Raising a lower bound a few Pauli strings at a time: 6 electrons in 6 orbitals of ketene with its C1–H4 and C1–H5 bonds stretched to 1.25 Å

Ketene (C₂H₂O, SMILES C=C=O, with its heavy atoms numbered from the left), with its C1–H4 and C1–H5 bonds stretched from 1.07 to 1.25 Å. Bond lengths in Å: C1–C2 1.29; C2–O 1.16. We keep 6 electrons in 6 delocalized RHF/def2-SVP orbitals, named by their main parts, and freeze the other 16. Filled in the mean field: 1 = σ(C1–H4) + σ(C1–H5), 2 = σ(C1–H4) − σ(C1–H5), 3 = π(C1–C2). Empty: 4 = π*(C1–C2–O), 5 = σ*(C1–H4) + σ*(C1–H5), 6 = σ*(C1–H4) − σ*(C1–H5).

We keep only the states in which each of the orbital pairs (1, 5), (2, 6) and (3, 4) holds one up and one down electron. Each electron is then a qubit, which is 0 in the first orbital of its pair and 1 in the second. Qubits 1, 2 and 3 are the pairs' up electrons, and 4, 5 and 6 their down electrons. Leaving out states can only raise the energy, so a lower bound for these qubits is not one for the whole active space. In Pauli strings, with rounded coefficients in millihartree and without its constant or any very small terms, H is defined as the average of this sum and its image under the exchange of qubits 1 ↔ 4, 2 ↔ 5 and 3 ↔ 6:
−46 X1 − 701 Z1 − 19 X2 − 660 Z2 − 44 X3 − 434 Z3 + 2 X1X2 + 6 X1Z2 − 58 Y1Y2 − 15 Z1X2 − 56 Z1Z2 + 45 X1X3 + 10 X1Z3 − 2 Y1Y3 + 112 X1X4 + 26 X1Z4 + 9 Z1Z4 + 165 X1X5 − 6 X1Z5 + 24 Z1X5 + 9 Z1Z5 + 86 X1X6 + 10 X1Z6 + 7 Z1X6 + 2 Z1Z6 + 36 X2X3 + 9 X2Z3 − 14 Z2X3 − 3 Z2Z3 + 110 X2X5 − 12 X2Z5 + 8 Z2Z5 + 49 X2X6 + 13 X2Z6 − 14 Z2X6 − 2 Z2Z6 + 117 X3X6 + 66 X3Z6 + 20 Z3Z6

E₀ is the lowest eigenvalue of this H. Its energy is linear in the moments, the expectation values of Pauli strings. As H is real, we can take the state to be real, so that strings with an odd number of Y's have moment zero. We also average the state over the exchange, so that a string and its image have the same moment. Minimizing ⟨H⟩ over all values of the moments that meet a chosen set of necessary conditions is a semidefinite program, and gives a lower bound (the moment or sum-of-squares hierarchy, or bootstrap).

The conditions that we impose are:
- Box bounds: every moment is within ±1.
- The square O†O has ⟨O†O⟩ ≥ 0 for every real combination O of the operators in a chosen basis, so that their moment matrix ⟨A†B⟩ is positive semidefinite. The basis can hold 1 and any string on one or two qubits, times i if it has an odd number of Y's. Products follow from X² = Y² = Z² = 1, XY = iZ, YZ = iX and ZX = iY. A moment enters the program when it first appears in H or in a condition, so a larger basis can bring new unknowns. So we test a candidate on the known part of its matrix, leaving out the operators whose products with it are new moments.

This H is small enough to diagonalize, so we do that first. To make a trial state, we take the main kets of the exact lowest state, and optimize and round their amplitudes. This trial state, which we don't normalize, gives an upper bound. Its kets give the qubits in order, with Z = 1 on 0 and Z = −1 on 1.
ψ = 500|000000⟩ − 66|001001⟩ − 39|010010⟩ − 38|100100⟩ − 29|010100⟩ − 29|100010⟩ − 16|001100⟩ − 16|100001⟩ − 9|001000⟩ − 9|001010⟩ − 9|000001⟩ − 9|010001⟩ + 6|101101⟩ + 5|110110⟩ + 5|011011⟩ + 4|011101⟩ + 4|101011⟩ − 2|101000⟩ − 2|011000⟩ + 2|101110⟩ + 2|011110⟩ − 2|000101⟩ + 2|110101⟩ − 2|000011⟩ + 2|110011⟩ + |010000⟩ − |110000⟩ + |000010⟩ + |011010⟩ − |000110⟩ + |010011⟩ − |111111⟩
Its energy is U ≈ −1854.184, and its correlation energy, counted from its first ket, is 46. By the gap we mean U minus the lower bound, and by a gain or loss a rise or fall of the lower bound. We also use E₀ to judge our progress and decide when to stop.

We start with these operators in the basis:
Basis: 1
The bound is then −3027.

At each step we look for single operators or small groups that would rule out the current minimizer, and shortlist them, mainly by cheap estimates that use ψ. We try each candidate by solving again, and keep the one that raises the bound most per operator. Those that we show or work through are picked afterwards: the winner, and a sample that favours large gains and violations. Choices are made before rounding, and ties or very near ties are broken arbitrarily. Gains, losses and computed bounds follow from the rounded gaps, so a very small gain or loss shows as zero. Moments, matrix entries, weights and other diagnostics are each rounded from unrounded values, so they can disagree in the last digits, or show as zero when small. Numbers are computed in floating point unless they are called proved. Proved bounds are rounded outwards, and the windows between them come from the printed numbers, as do percentages. By the minimizer we mean the optimal moments, taken near their analytic centre if they aren't unique.

The dual solution is a certificate: it writes ⟨H⟩ as the bound plus nonnegative terms, such as weighted squares. A term's slack is its value in ψ, so the slacks add up to the gap and show where the bound, or ψ, falls short. In a tight certificate, an operator's square can therefore have a large weight only if the operator nearly annihilates ψ. A certificate's split into squares isn't unique, so squares that we quote in different places can come from different splits.

Step 1. The gap is 1173. We try 13 candidates, and show 5.
Terms with most slack, taking at most one from each block: 165(1 + ⟨X1X5⟩) has 146; 112(1 + ⟨X1X4⟩) has 95; 110(1 + ⟨X2X5⟩) has 93.
The off-diagonal moments that lower the minimizer's energy most, relative to ψ, are ⟨X1X5⟩ = −1 (−0.11 in ψ; coefficient 165 in ⟨H⟩, counting every term with this moment), ⟨X1X4⟩ = −1 (−0.15 in ψ; coefficient 112 in ⟨H⟩) and ⟨X2X5⟩ = −1 (−0.15 in ψ; coefficient 110 in ⟨H⟩).
Gains from some candidates: X1, X3 and X4 → 158; X1, X3 and X6 → 156; X1, X1X3 and X1X4 → 158; X2, X3 and X4 → 163; X2, X2X3 and X2X4 → 163.
A larger group can help where its members can't. So when progress is slow, we may also add many of a block's operators at once, and repeatedly drop those that the certificate needs least. Of the groups along the way that are small enough for one step (never over 14) and keep over 15% of the gain that the pruning starts with, we take the one that gains most per operator. Blocks that lack fewer than four operators are left out. A dash means that the operators added gain too little to be worth pruning, or that pruning left no such group. The pruning starts from only 40 of the missing operators.
missing operators | gain from all | group left by pruning | its gain | per operator
153 | 1173 | Z1, X1X2, Y1Y2, X1X5, X1X6 | 384 | 77
We keep Z1, X1X2, Y1Y2, X1X5 and X1X6.

In tables, O combines the new operators, and perhaps some already in the basis, so that its square has a negative average at the minimizer.

Step 2. The gap is 789. We try 29 candidates, and show 8.
Terms with most slack: 112(1 + ⟨X1X4⟩) has 95; 117(1 + ⟨X3X6⟩) has 87.
Off the diagonal, the energy is lowered most by ⟨X1X4⟩ = −1 (−0.15 in ψ; coefficient 112 in ⟨H⟩), ⟨X3X6⟩ = −1 (−0.26 in ψ; coefficient 117 in ⟨H⟩) and ⟨X2X5⟩ = −0.94 (−0.15 in ψ; coefficient 110 in ⟨H⟩).
The minimizer has ⟨X2⟩ = 1 (0.00 in ψ; coefficient −19 in ⟨H⟩) and ⟨X2X5⟩ = −0.94 (−0.15 in ψ; coefficient 110 in ⟨H⟩). For O = X1 − X1X2 − X1X5,
⟨O†O⟩ = 3 − 4⟨X2⟩ + 2⟨X2X5⟩ = 3.00 − 4.00 − 1.88 = −2.88, against 2.7 in ψ.
Adding X1 would constrain ⟨X1⟩, ⟨X3⟩ and ⟨X2⟩, whose box-bound terms have slack 46 + 45 + 19 = 110. It gains 86.
Other candidates:
add | O | ⟨O†O⟩ | in ψ | gain
X4 | Z1 + X4 − 1 | −2.9 | 1.0 | 54
X1X3 | X1X3 + 0.8 X1X6 + 0.8 | −1.3 | 1.8 | 60
X1Z3 | X1X2 + X1Z3 + X1X5 | −2.9 | 2.7 | 31
X1X4 | X1X4 + 0.8 X1X6 + 0.8 | −1.3 | 2.0 | 137
iY1X4 | Z1 + 0.7 iY1X4 − 0.7 | −0.74 | 0.40 | 68
Z1X4 | Z1 − Z1X4 − 1 | −2.9 | 1.0 | 51
Z1Z5 | Z1 − Z1Z5 − 1 | −2.9 | 1.0 | 18
We keep X1X4.

Step 3. The gap is 652. We try 29 candidates, and show 7.
(a) The minimizer has ⟨X2X5⟩ = −0.95 (−0.15 in ψ; coefficient 110 in ⟨H⟩) and ⟨Z2⟩ = 1. For O = X1X2 + 0.7 iX1Y2 + 0.7 X1X5,
⟨O†O⟩ = 1.98 − 1.4⟨Z2⟩ + 1.4⟨X2X5⟩ = 1.98 − 1.40 − 1.33 = −0.75, against 0.39 in ψ.
Adding iX1Y2 would constrain ⟨Z2⟩, whose box-bound term has slack 13. It gains 76.
(b) The minimizer has ⟨X2⟩ = 1 (0.00 in ψ; coefficient −19 in ⟨H⟩), ⟨X2Z3⟩ = −1 (0.00 in ψ; coefficient 9 in ⟨H⟩), ⟨X2Z6⟩ = −1 (0.00 in ψ; coefficient 13 in ⟨H⟩) and ⟨Z3⟩ = 1. For O = X1 − X1X2 − X1Z3 − X1X5,
⟨O†O⟩ = 4 − 4⟨X2⟩ − 2⟨Z3⟩ + 2⟨X2Z3⟩ + 2⟨X2X5⟩ + 2⟨X2Z6⟩ = 4.00 − 4.00 − 2.00 − 2.00 − 1.90 − 2.00 = −7.90, against 1.8 in ψ.
Adding X1 and X1Z3 would constrain ⟨X3Z6⟩, ⟨X1⟩, ⟨X3⟩, ⟨X2⟩ and 5 more, whose box-bound terms have slack 63 + 46 + 45 + 19 + 58 = 231. They gain 203, and separately they gain 87 and 45.
Gains from other candidates: X1 → 87; Z4 → 16; X1Z3 → 45; iX1Y5 → 80; Z1X5 → 39.
We keep X1 and X1Z3. To see why X1 and X1Z3 go together, note that X1|000000⟩ = X1Z3|000000⟩. So this ket of ψ is annihilated by X1 − X1Z3. Its square averages to 0.075 in ψ, against 1.0 for X1 alone. The new certificate has X1 in the square of X1Z3 − 0.94 X1 + 0.1 X1X6 + 0.1 + …, with weight 230, and its cross terms with X1 supply all of the coefficient −44 of ⟨X3⟩ in ⟨H⟩.

Step 4. The gap is 449. We try 30 candidates, and show 9.
Terms with most slack: 117(1 + ⟨X3X6⟩) has 87; the square of X1X2 + 0.77 X1X5 + 0.44 X1X6 + 0.34 X1X4 + … with weight 75 has 74; 20(1 + ⟨Z3Z6⟩) has 40.
(a) The minimizer has ⟨X1Z4⟩ = −1 (0.00 in ψ; coefficient 26 in ⟨H⟩), ⟨Z1X6⟩ = −1 (−0.03 in ψ; coefficient 7 in ⟨H⟩) and ⟨X1X3⟩ = −0.51 (0.01 in ψ; coefficient 45 in ⟨H⟩). For O = iY1 − 0.8 X1X4 − 0.8 X1X6,
⟨O†O⟩ = 2.28 + 1.6⟨X1Z4⟩ + 1.6⟨Z1X6⟩ + 1.28⟨X1X3⟩ = 2.28 − 1.60 − 1.60 − 0.65 = −1.57, against 2.2 in ψ.
Adding iY1 would bring in the new moment ⟨Z1Z3⟩, and constrain ⟨X1Z4⟩, ⟨Z1X5⟩, ⟨Z1X2⟩ and ⟨Z1X6⟩, whose box-bound terms have slack 26 + 24 + 15 + 7 = 72. It gains 66.
(b) The minimizer has ⟨X2X5⟩ = −0.93 (−0.15 in ψ; coefficient 110 in ⟨H⟩) and ⟨Z2⟩ = 1. For O = X1X5 + 0.7 X1X2 + 0.7 iX1Y5,
⟨O†O⟩ = 1.98 + 1.4⟨X2X5⟩ − 1.4⟨Z2⟩ = 1.98 − 1.30 − 1.40 = −0.72, against 0.39 in ψ.
Adding iX1Y5 would bring in the new moments ⟨Y1Y5⟩ and ⟨Z1Y2Y5⟩, and constrain ⟨Z2⟩, whose box-bound term has slack 13. It gains 82.
Gains from other candidates: Z2, Z5 and Z2Z5 → 110; X1Z2 → 59; iY1X2 → 79; Z1Z2 → 72; X1X3 → 26; iY1X4 → 20; X1Z5 → 45.
We keep iX1Y5. Note that iX1Y5|000000⟩ = −X1X5|000000⟩. So this ket of ψ is annihilated by iX1Y5 + X1X5. Its square averages to 0.039 in ψ, against 1.0 for iX1Y5 alone. The new certificate has iX1Y5 in the square of X1X5 + 0.98 iX1Y5 + 0.16 X1X2 + 0.1 + …, with weight 336.

Step 5. The gap is 367. We try 29 candidates, and show 9.
(a) The minimizer has ⟨Z1Z6⟩ = −1 (0.95 in ψ), ⟨Z1⟩ = 0.98 and ⟨Z3⟩ = 1.00. For O = X1 − X1Z3 − X1Z4,
⟨O†O⟩ = 3 − 2⟨Z3⟩ − 2⟨Z1⟩ + 2⟨Z1Z6⟩ = 3.00 − 2.00 − 1.96 − 2.00 = −2.96, against 1.0 in ψ.
Adding X1Z4 would bring in the new moment ⟨Z1X3⟩, and constrain ⟨X1Z4⟩, ⟨Z1X5⟩, ⟨Z1X2⟩ and ⟨Z1Z6⟩, whose box-bound terms have slack 26 + 24 + 15 + 4 = 69. It gains 68.
(b) The minimizer has ⟨X1Z4⟩ = −1 (0.00 in ψ; coefficient 26 in ⟨H⟩), ⟨Z1X6⟩ = −1 (−0.03 in ψ; coefficient 7 in ⟨H⟩) and ⟨X1X3⟩ = −0.68 (0.01 in ψ; coefficient 45 in ⟨H⟩). For O = iY1 − 0.9 X1X4 − 0.9 X1X6,
⟨O†O⟩ = 2.62 + 1.8⟨X1Z4⟩ + 1.8⟨Z1X6⟩ + 1.62⟨X1X3⟩ = 2.62 − 1.80 − 1.80 − 1.10 = −2.08, against 2.6 in ψ.
Adding iY1 would bring in the new moment ⟨Z1Z3⟩, and constrain ⟨X1Z4⟩, ⟨Z1X5⟩, ⟨Z1X2⟩ and ⟨Z1X6⟩, whose box-bound terms have slack 26 + 24 + 15 + 7 = 72. It gains 68.
Gains from other candidates: Z4 and Z1Z4 → 43; X1Z2 → 58; iY1X2 → 13; X1X3 → 39; iY1Z4 → 22; Z1X4 → 27; Z1X5 → 24.
We keep X1Z4. Note that X1Z4|000000⟩ = X1|000000⟩. So this ket of ψ is annihilated by X1Z4 − X1. Its square averages to 0.041 in ψ, against 1.0 for X1Z4 alone. The new certificate has X1Z4 in the square of X1 − 0.98 X1Z4 + 0.3 Z1 − 0.28 + …, with weight 47, and its cross terms with X1Z4 supply all of the coefficient 26 of ⟨X1Z4⟩ in ⟨H⟩.

Step 6. The gap is 298.6. We try 29 candidates, and show 7.
Terms with most slack: 117(1 + ⟨X3X6⟩) has 87; 20(1 + ⟨Z3Z6⟩) has 40; the square of X1Z3 − 0.73 X1 + 0.7 X1X6 + 0.59 X1X2 + … with weight 59 has 39.
Off the diagonal, the energy is lowered most by ⟨X3X6⟩ = −1 (−0.26 in ψ; coefficient 117 in ⟨H⟩), ⟨X3Z6⟩ = −0.58 (−0.04 in ψ; coefficient 66 in ⟨H⟩) and ⟨X1X3⟩ = −0.60 (0.01 in ψ; coefficient 45 in ⟨H⟩).
add | O | ⟨O†O⟩ | in ψ | gain
Z5 | Z1 + Z5 − 1 | −2.9 | 1.0 | 22.3
X1Z2 | X1 − X1Z2 − X1Z4 | −2.9 | 1.0 | 59.8
X1Z2, X1X3, X1Z5 | X1Z2 − X1X3 + X1Z5 − X1X6 | −8.0 | 5.7 | 131.2
X1X3, X1Z5 | X1X3 − X1Z5 + 0.9 X1X6 + 0.8 X1Z4 | −5.5 | 1.5 | 96.8
X1Z5 | X1Z5 − 0.8 X1X6 − 0.7 X1Z3 − 0.6 X1X2 | −2.6 | 1.1 | 44.0
X1Z6 | X1 − X1Z3 − X1Z6 | −3.0 | 1.1 | 48.9
Z2X6 | Z2X6 + 0.7 X1X6 − 0.7 | −0.77 | 2.1 | 5.6
We keep X1Z2. Note that X1Z2|000000⟩ = X1|000000⟩. So this ket of ψ is annihilated by X1Z2 − X1. Its square averages to 0.039 in ψ, against 1.0 for X1Z2 alone. The new certificate has X1Z2 in the square of X1 − 0.71 X1Z2 + 0.61 X1X2 + 0.53 X1X6 + …, with weight 18, and its cross terms with X1Z2 supply all of the coefficient −14 of ⟨Z2X6⟩ in ⟨H⟩.

Step 7. The gap is 238.8. We try 30 candidates, and show 9.
add | O | ⟨O†O⟩ | in ψ | gain
Z4 | Z1 + Z4 − 1 | −2.9 | 1.0 | 18.6
Z6, iX3Y6 | Z6 + 0.7 iX3Y6 − 0.7 | −0.81 | 0.27 | 93.0
Z1Z2 | Z1 − 0.5 Z1Z2 − 0.5 | −0.064 | 0.020 | 5.6
X1X3 | X1Z2 − X1X3 − X1Z4 | −2.9 | 1.1 | 55.4
X1X3, X1Z5, X1Z6 | X1Z2 − 0.9 X1Z3 + 0.9 X1Z5 − 0.9 X1Z6 − 0.4 X1X3 | −7.5 | 0.53 | 111.3
Z1X3 | X1Z3 − 0.7 X1 − 0.7 Z1X3 | −0.81 | 0.60 | 4.5
Y1Y4 | X1X4 − 0.8 Y1Y4 + 0.6 X1X6 | −0.40 | 3.6 | 8.5
X1Z5 | X1 − X1Z2 − X1Z5 | −2.9 | 1.0 | 34.0
X1Z6 | X1 − X1Z3 − X1Z6 | −3.0 | 1.1 | 44.3
We keep X1X3. The new certificate has X1X3 in the square of X1X6 + 0.99 X1X3 + 0.32 X1X5 + 0.24 + …, with weight 59, and its cross terms with X1X3 supply 28 of the coefficient 45 of ⟨X1X3⟩ in ⟨H⟩.

Step 8. The gap is 183.4. We try 30 candidates, and show 6.
Off the diagonal, the energy is lowered most by ⟨X3X6⟩ = −0.99 (−0.26 in ψ; coefficient 117 in ⟨H⟩) and ⟨X3Z6⟩ = −0.15 (−0.04 in ψ; coefficient 66 in ⟨H⟩).
add | O | ⟨O†O⟩ | in ψ | gain
iX1Y3 | iX1Y3 + 0.7 Z1 + 0.7 X1X3 | −0.82 | 0.60 | 99.6
iY1X3 | X1 − 0.9 X1Z3 + 0.9 iY1X3 + 0.8 X1X3 | −0.31 | 0.12 | 1.5
Z1X3 | X1Z3 − 0.7 X1 − 0.7 Z1X3 | −0.82 | 0.60 | 3.4
X1Z5 | X1Z2 − X1Z3 + X1Z5 | −3.0 | 1.2 | 16.0
iX1Y6 | X1X6 + 0.7 X1X3 + 0.7 iX1Y6 | −0.80 | 0.27 | 100.1
X1Z6 | X1 − X1Z3 − X1Z6 | −3.0 | 1.1 | 39.9
We keep iX1Y6. Note that iX1Y6|000000⟩ = −X1X6|000000⟩. So this ket of ψ is annihilated by iX1Y6 + X1X6. Its square averages to 0.075 in ψ, against 1.0 for iX1Y6 alone. The new certificate has iX1Y6 in the square of X1X6 + 0.96 iX1Y6 + 0.27 X1X3 + 0.15 X1Z3 + …, with weight 213.

Step 9. The gap is 83.3. We try 29 candidates, and show 8.
Off the diagonal, the energy is lowered most by ⟨X1X5⟩ = −0.134 (−0.114 in ψ; coefficient 165 in ⟨H⟩), ⟨Z2X3⟩ = 0.18 (−0.03 in ψ; coefficient −14 in ⟨H⟩) and ⟨X1Z6⟩ = −0.29 (0.00 in ψ; coefficient 10 in ⟨H⟩).
add | O | ⟨O†O⟩ | in ψ | gain
Z2, Z4, Z5 | Z1 − Z2 + Z4 − Z5 | −7.5 | 0.20 | 35.6
Z1X3 | X1Z3 − 0.7 X1 − 0.7 Z1X3 | −0.76 | 0.60 | 2.7
Z1Z3 | Z1Z3 − 0.7 Z1 + 0.7 X1X3 | −0.76 | 0.60 | 2.0
Z1Z3, Z1Z6 | Z1 − Z1Z3 − Z1Z6 | −2.8 | 1.1 | 38.5
iX1Y4 | iX1Y4 + 0.7 X1X4 − 0.7 iX1Y6 | −0.78 | 0.58 | 4.8
iY1Z4 | X1 − X1Z4 − iY1Z4 | −2.9 | 1.0 | 18.1
X1Z5 | X1 − X1Z2 − X1Z5 | −2.9 | 1.0 | 17.7
X1Z6 | X1Z2 − X1Z3 − X1Z6 | −2.9 | 1.2 | 39.0
We keep X1Z6. The new certificate has X1Z6 in the square of X1X6 + 0.95 iX1Y6 − 0.65 X1 + 0.38 X1Z6 + 0.14 + …, with weight 72, and its cross terms with X1Z6 supply 7.8 of the coefficient 10 of ⟨X1Z6⟩ in ⟨H⟩.

Step 10. The gap is 44.3. We try 29 candidates, and show 6.
Off the diagonal, the energy is lowered most by ⟨X3X6⟩ = −0.30 (−0.26 in ψ; coefficient 117 in ⟨H⟩), ⟨X1X5⟩ = −0.133 (−0.114 in ψ; coefficient 165 in ⟨H⟩), ⟨Z2X3⟩ = 0.18 (−0.03 in ψ; coefficient −14 in ⟨H⟩) and ⟨X1X4⟩ = −0.174 (−0.150 in ψ; coefficient 112 in ⟨H⟩).
add | O | ⟨O†O⟩ | in ψ | gain
iY1 | X1 + iY1 − X1Z4 | −2.9 | 1.0 | 18.9
Z1X3 | X1Z3 − 0.7 X1 − 0.7 Z1X3 | −0.75 | 0.60 | 2.7
iY1Z4 | X1 − X1Z4 − iY1Z4 | −2.9 | 1.0 | 18.0
Z1Z4 | Z1 − Z1Z4 − 1 | −2.9 | 1.0 | 17.5
X1Z5 | X1 − X1Z2 − X1Z5 | −2.9 | 1.0 | 17.5
Y2Y3 | Y1Y2 + 0.7 X1X2 − 0.7 Y2Y3 | −0.78 | 0.60 | 1.7
We keep iY1.

Step 11. The gap is 25.39. We try 29 candidates, and show 9.
(a) The minimizer has ⟨Z2Z5⟩ = −1 (0.99 in ψ) and ⟨Z2⟩ = 0.98. For O = X1 − X1Z2 − X1Z5,
⟨O†O⟩ = 3 − 4⟨Z2⟩ + 2⟨Z2Z5⟩ = 3.00 − 3.92 − 2.00 = −2.92, against 1.0 in ψ.
Adding X1Z5 would constrain ⟨Z2Z5⟩, whose box-bound term has slack 15.9. It gains 16.95.
(b) For O = Z2 + Z5 − Z2Z5 − 1,
⟨O†O⟩ = 4 + 4⟨Z2Z5⟩ − 8⟨Z2⟩ = 4.00 − 4.00 − 7.84 = −7.84, against 0.10 in ψ.
Adding Z2, Z5 and Z2Z5 would bring in 22 new moments, and constrain ⟨Z2Z5⟩, whose box-bound term has slack 15.9. They gain 17.16, and separately they gain 0.69, 0.26 and 0.21.
Gains from other candidates: Z2 and Z5 → 16.81; iY1Z2 and iY1Z5 → 15.47; Z1X3 → 1.90; iZ1Y3 → 1.58; Z1Z3 → 2.07; iY1Z4 → 0.65; iY1Z6 → 0.16.
We keep X1Z5.

Step 12. The gap is 8.44. We try 29 candidates, and show 10.
Off the diagonal, the energy is lowered most by ⟨X3X6⟩ = −0.30 (−0.26 in ψ; coefficient 117 in ⟨H⟩), ⟨X1X4⟩ = −0.176 (−0.150 in ψ; coefficient 112 in ⟨H⟩), ⟨X1X5⟩ = −0.131 (−0.114 in ψ; coefficient 165 in ⟨H⟩) and ⟨Y1Y3⟩ = 1 (0.02 in ψ; coefficient −2 in ⟨H⟩).
add | O | ⟨O†O⟩ | in ψ | gain
X3, iY1Z3, iZ1Y3 | X1 − X3 + iY1Z3 − iZ1Y3 | −4.0 | 0.11 | 2.02
iY3 | iY1 − 0.7 iY3 + 0.7 X1Z3 | −0.83 | 0.62 | 1.87
Z1Z2 | X1X2 + Y1Y2 + Z1Z2 − 1 | −0.10 | 0.007 | 1.58
iX1Y3 | Z1 + 0.7 iX1Y3 − 0.7 | −0.78 | 0.58 | 1.95
Y1Y3 | Y1Y3 + 0.7 X1X3 − 0.7 | −0.83 | 0.62 | 2.04
iZ1Y3 | X1 + 0.7 iY1 − 0.7 iZ1Y3 | −0.78 | 0.58 | 1.55
Z1Z3 | Z1Z3 + 0.7 X1X3 − 0.7 | −0.83 | 0.62 | 1.63
iX1Y4 | iX1Y4 + 0.7 X1X4 − 0.7 iX1Y6 | −0.78 | 0.58 | 2.01
Y1Y4, Y1Y6 | Y1Y4 + 0.7 X1X4 − 0.7 Y1Y6 | −0.67 | 0.57 | 2.05
Y2Y3 | Y1Y2 + 0.7 X1X2 − 0.7 Y2Y3 | −0.79 | 0.60 | 1.75
We keep Y1Y3.

If a square averages to −v at the minimizer, forcing it up to zero should raise the bound by about kv²/2, where k is its stiffness. A new operator often gains more than that, since it allows other squares too. One extra solve gives the stiffness of every square: 1/k = gᵀ(∇²Φ)⁻¹g, where g is the gradient of that average with respect to the independent moments, and Φ = −μ Σ log det is the interior-point solver's barrier, summed over the blocks and scalar inequalities, at the central path's point with μ = gap/200. These estimates can be a poor guide, so we leave them out at steps where box bounds account for much of the gap, and out of a step's table, or its set of worked examples, if that has an estimate far above the gap.

Step 13. The gap is 6.40. We try 29 candidates, and show 7.
add | lowest eigenvector of the enlarged matrix | eigenvalue −v | eigenvector's square in ψ | k | kv²/2 | gain
Z4, Z1Z4 | 0.5 Z1 + 0.5 Z4 − 0.5 Z1Z4 − 0.5 + … | −0.053 | 0.023 | 1200 | 1.7 | 1.09
iX1Y2 | 0.8 X1X2 + 0.4 iX1Y2 + 0.4 Y1Y2 + 0.1 X1X5 + … | −0.0083 | 0.0070 | 86000 | 3.0 | 1.34
Z1Z2 | 0.5 Z1Z2 + 0.5 Y1Y2 + 0.5 X1X2 − 0.5 + … | −0.025 | 0.0010 | 13000 | 4.1 | 1.54
Z1Z4 | 0.7 Z1 − 0.3 Z1Z4 + 0.3 X1X2 − 0.5 + … | −0.0083 | 0.014 | 18000 | 0.62 | 0.31
iY1Z5 | 0.5 X1 + 0.5 iY1 − 0.5 X1Z5 − 0.5 iY1Z5 + … | −0.026 | 0.014 | 2200 | 0.74 | 0.63
Z1Z5 | 0.7 Z1 − 0.3 Z1Z5 − 0.3 X1X2 − 0.4 + … | −0.013 | 0.0033 | 19000 | 1.6 | 1.43
Z3Z5, Z3Z6, Z5Z6 | 0.5 Z3Z5 − 0.5 Z3Z6 + 0.5 Z5Z6 − 0.5 | −0.052 | 0.10 | 730 | 1.0 | 0.52
We keep Z1Z2.

Step 14. The gap is 4.86. We try 29 candidates, and show 9.
Terms with most slack: the square of X1X6 + 0.97 iX1Y6 − 0.65 X1 + 0.36 X1Z6 + … with weight 79 has 2.8.
add | eigenvector | −v | in ψ | k | kv²/2 | gain
Z4 | 0.4 Z1 + 0.4 Z4 − 0.1 X1X4 − 0.8 + … | −0.020 | 0.0031 | 7900 | 1.6 | 0.46
Z4, Z1Z4 | 0.5 Z1 + 0.5 Z4 − 0.5 Z1Z4 − 0.5 + … | −0.045 | 0.023 | 1200 | 1.2 | 0.76
Z1Z3, Z1Z6, Y3Y6 | 0.8 Z1 − 0.4 Z1Z6 − 0.4 Z1Z3 − 0.2 Y3Y6 + … | −0.058 | 0.0049 | 2700 | 4.5 | 2.73
iY1Z4 | 0.5 X1 + 0.5 iY1 − 0.5 X1Z4 − 0.5 iY1Z4 | −0.045 | 0.023 | 1200 | 1.2 | 0.28
Y1Y5 | 0.7 iX1Y5 + 0.5 X1X5 − 0.2 Y1Y5 + 0.3 + … | −0.0030 | 0.0024 | 28000 | 0.13 | 0.50
iZ1Y5 | 0.8 X1 − 0.4 X1Z5 − 0.3 X1Z2 − 0.07 iZ1Y5 + … | −0.0031 | 0.015 | 24000 | 0.12 | 0.10
Z1Z5 | 0.6 Z1 − 0.4 Z1Z2 − 0.4 Z1Z5 − 0.4 X1X2 + … | −0.013 | 0.0069 | 8000 | 0.68 | 0.75
Y1Y6 | 0.8 iX1Y6 + 0.6 X1X6 − 0.2 Y1Y6 + 0.2 X1X3 + … | −0.0049 | 0.0031 | 2300 | 0.03 | 0.11
Z3Z5, Z3Z6, Z5Z6 | 0.5 Z3Z5 − 0.5 Z3Z6 + 0.5 Z5Z6 − 0.5 | −0.053 | 0.10 | 770 | 1.1 | 0.52
We keep Z1Z3, Z1Z6 and Y3Y6.

With 21 operators added, the bound is −1856.314 and the gap is 2.130. We stop here to keep the program small.

Putting every allowed operator into the basis would leave a gap of 0.080.

To see which of the first 13 choices still matter, we take each out of the final basis in turn:
operators | gain when added | loss if removed now
Z1, X1X2, Y1Y2, X1X5, X1X6 | 384 | 589
X1X4 | 137 | 104.5
X1, X1Z3 | 203 | 9.44
iX1Y5 | 82 | 5.89
X1Z4 | 68 | 18.37
X1Z2 | 59.8 | 15.72
X1X3 | 55.4 | 103.6
iX1Y6 | 100.1 | 15.91
X1Z6 | 39.0 | 0.142
iY1 | 18.9 | 17.78
X1Z5 | 16.95 | 15.81
Y1Y3 | 2.04 | 2.49
Z1Z2 | 1.54 | 1.56

The sum-of-squares certificate for the conditions that we chose, rounded to rational numbers and verified in exact arithmetic, proves E₀ ≥ −1856.314. These are some of its main squares:
weight | operator | slack
349 | Z1 − 0.15 X1X4 − 0.12 X1X6 − 0.92 + … | 0.29
339 | X1X5 + 0.98 iX1Y5 + 0.17 X1X2 + 0.14 + … | 0.24
168 | X1X6 + 0.94 iX1Y6 + 0.33 X1X3 + 0.21 X1Z3 + … | 0.24
48 | X1 + 0.28 iY1 − 0.27 X1Z4 − 0.28 + … | 1.01
10 | Z1Z3 + Z1Z6 + 0.5 Y3Y6 − 2.21 + … | 0.18
0.91 | X1Z4 − 0.98 X1Z2 − 0.95 iY1 − 0.95 X1Z5 + … | 0.17

With the trial state, we have proved −1856.314 ≤ E₀ ≤ −1854.183, a window of 2.131, or 4.6% of ψ's correlation energy. Our earlier diagonalization gave E₀ ≈ −1854.264, so the lower bound is off by 2.050 and the upper by 0.081.